Ground state of 5 logarithmic charges on the interval (−1, 2) beside 3 fixed charges

5 classical unit charges move on the interval (−1, 2), with the pair energy −ln|x − x′|. Each also has the energy U(x) = −(1/2) ln|x + 1| − (3/2) ln|x| − ln|x − 2|, from a charge 1/2 fixed at −1, a charge 3/2 fixed at 0 and a charge 1 fixed at 2. Find the lowest energy E₀, and how many charges lie on each side of 0.

Bounds, including the cost of any other n, are rounded outwards (lower ones down, upper ones up). Gaps come from the printed bounds.

With the order fixed, and the number n of charges left of 0, every term is convex, so the energy lies above its tangent plane and a stationary point is that sector's minimum. Following Stieltjes, let y = Π(x − x_i). The force on x_i from the other mobile charges is y″/(2y′), and must equal U′ = −(1/2)/(x + 1) − (3/2)/x − 1/(x − 2). So (x³ − x² − 2x)y″ + (6x² − 3x − 6)y′ vanishes at all 5 zeros of y, and is a multiple of y. The leading power fixes the factor as 50x + λ, with λ still free.

Moving 50xy to the left leaves a tridiagonal eigenvalue problem for λ:
1 ↦ −50x
x ↦ −44x² − 3x − 6
x² ↦ −36x³ − 8x² − 16x
x³ ↦ −26x⁴ − 15x³ − 30x²
x⁴ ↦ −14x⁵ − 24x⁴ − 48x³
x⁵ ↦ −35x⁵ − 70x⁴
The leading minors of λ minus this matrix, by the three-term recursion, are
λ
λ² + 3λ − 300
λ³ + 11λ² − 980λ − 2400
λ⁴ + 26λ³ − 1895λ² − 20340λ + 288000
λ⁵ + 50λ⁴ − 2519λ³ − 79548λ² + 1022880λ + 9907200
λ⁶ + 85λ⁵ − 1749λ⁴ − 193193λ³ + 95800λ² + 65641200λ + 64512000

The last has 6 real roots. Each gives a y with a different n, as isolating its zeros in interval arithmetic shows, so every sector is covered. Σx and E use the unrounded zeros.
λ | Σx | zeros | n | E, at least
−76.555 | −2.968 | −0.967, −0.835, −0.625, −0.382, −0.158 | 5 | 14.1896
−46.996 | −0.857 | −0.958, −0.789, −0.526, −0.237, 1.652 | 4 | 5.2367
−22.138 | 0.919 | −0.945, −0.722, −0.378, 1.207, 1.756 | 3 | 0.2174
−0.987 | 2.429 | −0.924, −0.61, 0.784, 1.375, 1.804 | 2 | −1.503684
19.421 | 3.887 | −0.879, 0.467, 0.988, 1.475, 1.835 | 1 | −0.1818
42.255 | 5.518 | 0.284, 0.685, 1.137, 1.553, 1.859 | 0 | 4.5534
Each sector attains its E, so −1.503684 ≤ E₀ ≤ −1.503683, with n = 2. Any other n costs at least 1.3 more. For n = 2, y ≈ x⁵ − 2.429x⁴ − 0.5419x³ + 3.450x² − 0.1804x − 1.097.

Cluster bounds, for comparison. Averaging over all subsets of m charges, E is 20/(m(m − 1)) times the mean energy of a subset in the weaker field tU, with t = (m − 1)/4. The same equation gives a subset's minimum. The last column is the gap per pair, relative to the unit coupling.
m | t | best positions | minimum | factor | lower bound | gap
2 | 1/4 | −0.864, 1.631 | −0.92827 | 10 | −9.283 | 78%
3 | 1/2 | −0.874, 0.868, 1.754 | −1.39471 | 10/3 | −4.650 | 31%
4 | 3/4 | −0.924, −0.541, 1.089, 1.757 | −1.36454 | 5/3 | −2.275 | 7.7%